Josephson-coupled rotors on a graph of six sites and seven bonds

Each site has an angle θᵢ of period 2π, with Lᵢ = −i∂/∂θᵢ and θᵢⱼ = θᵢ − θⱼ. Enclose the lowest eigenvalue E₀ of
  (a) H = 2L₁² + 2L₂² + L₃² + L₄² + L₅² + L₆² − 6 cos θ₁₂ − 30 cos θ₁₃ − 30 cos θ₂₄ − 20 cos θ₃₄ − 6 cos θ₃₅ − 6 cos θ₄₅ − 30 cos θ₅₆
  (b) H = 2L₁² + 2L₂² + 3L₃² + 3L₄² + L₅² + 3L₆² − 20 cos θ₁₂ − 12 cos θ₁₃ − 12 cos θ₂₄ − 12 cos θ₃₄ − 20 cos θ₃₅ − 20 cos θ₄₅ − 12 cos θ₅₆
  (c) H = 3L₁² + 3L₂² + L₃² + L₄² + L₅² + 3L₆² − 8 cos θ₁₂ − 8 cos θ₁₃ − 8 cos θ₂₄ − 40 cos θ₃₄ − 40 cos θ₃₅ − 40 cos θ₄₅ − 30 cos θ₅₆
  (d) H = L₁² + L₂² + L₃² + L₄² + L₅² + 2L₆² − 6 cos θ₁₂ − 30 cos θ₁₃ − 30 cos θ₂₄ − 6 cos θ₃₄ − 60 cos θ₃₅ − 60 cos θ₄₅ − 60 cos θ₅₆

Bounds are rounded outwards (lower ones down, upper ones up). Percentages come from the rounded numbers as printed.

(a) For positive ψ, the least value of Hψ/ψ is a lower bound (Barta). Take ln ψ = (1/2) cos θ₁₂ + (3/2) cos θ₁₃ + (3/2) cos θ₂₄ + (3/2) cos θ₃₄ + (1/2) cos θ₃₅ + (1/2) cos θ₄₅ + (5/2) cos θ₅₆. With aᵢⱼ for its coefficients and sᵢ = Σⱼ aᵢⱼ, Lᵢ²ψ/ψ = Σⱼ aᵢⱼ cos θᵢⱼ − (Σⱼ aᵢⱼ sin θᵢⱼ)², and by Cauchy–Schwarz the square is at most sᵢΣⱼ aᵢⱼ sin²θᵢⱼ. The sites have s = 2, 2, 7/2, 7/2, 7/2, 5/2. For H = Σ CᵢLᵢ² − Σ Jᵢⱼ cos θᵢⱼ, a bond with cosine c then contributes at least −aᵢⱼ(Cᵢsᵢ + Cⱼsⱼ)(1 − c²) − [Jᵢⱼ − aᵢⱼ(Cᵢ + Cⱼ)]c:
  1–2: −4(1 − c²) − 4c ≥ −5, at c = 1/2
  1–3, 2–4: −(45/4)(1 − c²) − (51/2)c ≥ −51/2, at c = 1
  3–4: −(21/2)(1 − c²) − 17c ≥ −365/21, at c = 17/21
  3–5, 4–5: −(7/2)(1 − c²) − 5c ≥ −37/7, at c = 5/7
  5–6: −15(1 − c²) − 25c ≥ −305/12, at c = 5/6
Adding the minima, E₀ ≥ −9187/84 ≥ −109.3691.

For an upper bound, take cos⁸(θ₁₃/2) cos⁸(θ₂₄/2) cos¹⁰(θ₃₄/2) cos⁶(θ₃₅/2) cos¹⁰(θ₅₆/2). These bonds form a tree, so their angles are independent. A power n has ⟨cos θ⟩ = n/(n + 1), and adds n²/(8n − 4) to ⟨L²⟩ at each end. A bond outside the tree has the product of these means along its path, as the sines average to 0. So ⟨H⟩ = 3·(16/15) + 3·(16/15) + 2·(25/19) + 2·(9/11) + 2·(25/19) − 6·(8/9)·(10/11)·(8/9) − 30·(8/9) − 30·(8/9) − 20·(10/11) − 6·(6/7) − 6·(10/11)·(6/7) − 30·(10/11) ≤ −99.6163.

Hence −109.3691 ≤ E₀ ≤ −99.6163, a gap of 34% of the trial energy's height above the classical minimum (128 − 99.6163 = 28.3837).

(b) Take ln ψ = cos θ₁₂ + (1/2) cos θ₁₃ + (1/2) cos θ₂₄ + (1/2) cos θ₃₄ + cos θ₃₅ + cos θ₄₅ + cos θ₅₆. The sites have s = 3/2, 3/2, 2, 2, 3, 1. The bonds give
  1–2: −6(1 − c²) − 16c ≥ −16, at c = 1
  1–3, 2–4: −(9/2)(1 − c²) − (19/2)c ≥ −19/2, at c = 1
  3–4: −6(1 − c²) − 9c ≥ −75/8, at c = 3/4
  3–5, 4–5: −9(1 − c²) − 16c ≥ −145/9, at c = 8/9
  5–6: −6(1 − c²) − 8c ≥ −26/3, at c = 2/3
Adding the minima, E₀ ≥ −6139/72 ≥ −85.2639.

For an upper bound, take cos⁶(θ₁₂/2) cos⁴(θ₁₃/2) cos⁸(θ₃₅/2) cos⁸(θ₄₅/2) cos⁴(θ₅₆/2). So ⟨H⟩ = 4·(9/11) + 5·(4/7) + 4·(16/15) + 4·(16/15) + 4·(4/7) − 20·(6/7) − 12·(4/5) − 12·(6/7)·(4/5)·(8/9)·(8/9) − 12·(8/9)·(8/9) − 20·(8/9) − 20·(8/9) − 12·(4/5) ≤ −70.9325.

Hence −85.2639 ≤ E₀ ≤ −70.9325, a gap of 39% of the trial energy's height above the classical minimum (108 − 70.9325 = 37.0675).

(c) Take ln ψ = (1/2) cos θ₁₂ + (1/2) cos θ₁₃ + (1/2) cos θ₂₄ + 2 cos θ₃₄ + 2 cos θ₃₅ + 2 cos θ₄₅ + (3/2) cos θ₅₆. The sites have s = 1, 1, 9/2, 9/2, 11/2, 3/2. The bonds give
  1–2: −3(1 − c²) − 5c ≥ −61/12, at c = 5/6
  1–3, 2–4: −(15/4)(1 − c²) − 6c ≥ −123/20, at c = 4/5
  3–4: −18(1 − c²) − 36c ≥ −36, at c = 1
  3–5, 4–5: −20(1 − c²) − 36c ≥ −181/5, at c = 9/10
  5–6: −15(1 − c²) − 24c ≥ −123/5, at c = 4/5
Adding the minima, E₀ ≥ −9023/60 ≥ −150.3834.

For an upper bound, take cos⁴(θ₁₂/2) cos⁴(θ₁₃/2) cos¹⁸(θ₃₄/2) cos¹⁶(θ₃₅/2) cos⁶(θ₅₆/2). So ⟨H⟩ = 6·(4/7) + 4·(4/7) + 2·(81/35) + 2·(64/31) + 4·(9/11) − 8·(4/5) − 8·(4/5) − 8·(4/5)·(4/5)·(18/19) − 40·(18/19) − 40·(16/17) − 40·(18/19)·(16/17) − 30·(6/7) ≤ −136.8276.

Hence −150.3834 ≤ E₀ ≤ −136.8276, a gap of 36% of the trial energy's height above the classical minimum (174 − 136.8276 = 37.1724).

(d) Take ln ψ = (1/2) cos θ₁₂ + 2 cos θ₁₃ + 2 cos θ₂₄ + (1/2) cos θ₃₄ + 2 cos θ₃₅ + (5/2) cos θ₄₅ + (5/2) cos θ₅₆. The sites have s = 5/2, 5/2, 9/2, 5, 7, 5/2. The bonds give
  1–2: −(5/2)(1 − c²) − 5c ≥ −5, at c = 1
  1–3: −14(1 − c²) − 26c ≥ −365/14, at c = 13/14
  2–4: −15(1 − c²) − 26c ≥ −394/15, at c = 13/15
  3–4: −(19/4)(1 − c²) − 5c ≥ −461/76, at c = 10/19
  3–5: −23(1 − c²) − 56c ≥ −56, at c = 1
  4–5: −30(1 − c²) − 55c ≥ −1325/24, at c = 11/12
  5–6: −30(1 − c²) − (105/2)c ≥ −1695/32, at c = 7/8
Adding the minima, E₀ ≥ −227.5810.

For an upper bound, take cos¹⁰(θ₁₃/2) cos¹⁰(θ₂₄/2) cos¹⁶(θ₃₅/2) cos¹⁶(θ₄₅/2) cos¹²(θ₅₆/2). So ⟨H⟩ = 2·(25/19) + 2·(25/19) + 2·(64/31) + 2·(64/31) + 3·(36/23) − 6·(10/11)·(16/17)·(16/17)·(10/11) − 30·(10/11) − 30·(10/11) − 6·(16/17)·(16/17) − 60·(16/17) − 60·(16/17) − 60·(12/13) ≤ −214.3617.

Hence −227.5810 ≤ E₀ ≤ −214.3617, a gap of 35% of the trial energy's height above the classical minimum (252 − 214.3617 = 37.6383).